Quantum Max Cut on a graph with 7 vertices and 10 edges

On 7 qubits, hᵢⱼ = (1 − SWAPᵢⱼ)/2 projects on a singlet. Bound the top eigenvalue λ of Σ hᵢⱼ over the 10 edges 1–2, 1–4, 2–3, 3–4, 3–6, 4–5, 4–6, 4–7, 5–6, 6–7.

Bounds are rounded outwards (lower ones down, upper ones up). Percentages come from the printed bounds, and the share of λ that the matching achieves is rounded down.

Any state's score bounds λ from below. A maximum cut, {1,3,5,7} | {2,4,6}, misses 4–6, and scores 9/2 as a product state. Singlets on the matching 2–3, 4–7, 5–6 leave 1/4 on the other edges, and score 3 + 7/4 = 4.75.

From above, a star of d edges has Σh ≤ (d+1)/2, so the positive parts of 2⟨h⟩ − 1 form a fractional matching. Its dual, yᵢ + yⱼ ≥ 1 with y = 1 on {2,4,6} (0 elsewhere), gives λ ≤ (10 + 3)/2 = 6.5.

Squares of Hermitian operators are nonnegative, and expand by h² = h and {hᵢⱼ, hᵢₖ} = (hᵢⱼ + hᵢₖ − hⱼₖ)/2.
  (3 − 2(h₁₂ + h₂₃))² = 9 − 6(h₁₂ + h₂₃) − 2h₁₃, weight 50
  (9 − 5h₁₄ − 3(h₃₄ + h₄₅ + h₄₇))² = 81 − 42.5h₁₄ − 28.5(h₃₄ + h₄₅ + h₄₇) − 7.5(h₁₃ + h₁₅ + h₁₇) − 4.5(h₃₅ + h₃₇ + h₅₇), weight 7
  (2 − (h₃₆ + h₄₆ + h₅₆ + h₆₇))² = 4 − 1.5(h₃₆ + h₄₆ + h₅₆ + h₆₇) − 0.5(h₃₄ + h₃₅ + h₃₇ + h₄₅ + h₄₇ + h₅₇), weight 200
The weighted sum is ≥ 0, with constant 50×9 + 7×81 + 200×4 = 1817. Dropping non-edges, each coefficient of −h should reach 300:
  1–2: 50×6 = 300
  1–4: 7×42.5 = 297.5, short by 2.5
  2–3: 50×6 = 300
  3–4: 7×28.5 + 200×0.5 = 299.5, short by 0.5
  3–6: 200×1.5 = 300
  4–5, 4–7: 7×28.5 + 200×0.5 = 299.5, short by 0.5 each
  4–6: 200×1.5 = 300
  5–6, 6–7: 200×1.5 = 300
Since h ≤ 1, λ ≤ (1817 + 4)/300 = 6.07.

Diagonalization certifies 5.89309 ≤ λ ≤ 5.89310. Measured from the lower end, the stars are 10% off and these squares 3.0%. At level k of a hierarchy, a semidefinite program finds the best sum of squares of degree-k polynomials in Paulis or swaps:
  Pauli level 1 (16 moments): λ ≤ 8.5001, 44% off
  swap level 1 (81 moments): λ ≤ 5.9031, 0.17% off
  Pauli level 2 (81 moments): λ ≤ 5.8949, 0.031% off
  swap level 2 (141 moments, 0.6 s): λ ≤ 5.89310, <0.001% off

Uncertified ⟨h⟩ at swap level 1 (in brackets, the top eigenstate), for one edge of each symmetry class: 0.77 (0.78) on 1–2, 0.63 (0.62) on 1–4, 0.68 (0.67) on 2–3, 0.61 (0.62) on 3–4, 0.57 (0.57) on 3–6, 0.60 (0.60) on 4–5, 0.03 (0.03) on 4–6, 0.70 (0.70) on 5–6.

Total spin 7/2 scores 0. For each lower total spin S, the top eigenvalue, and its bound from swap level 1 with ⟨hS²⟩ = S(S+1)⟨h⟩ imposed:
  S = 5/2, irrep [6,1], dimension 7 − 1 = 6: 3.073; bound 3.073
  S = 3/2, irrep [5,2], dimension 21 − 7 = 14: 4.805; bound 4.846
  S = 1/2, irrep [4,3], dimension 35 − 21 = 14: 5.893; bound 5.900
Only S = 1/2 has a bound reaching λ.

By the printed squares alone, the matching achieves 4.75/6.07 ≥ 78.2% of λ.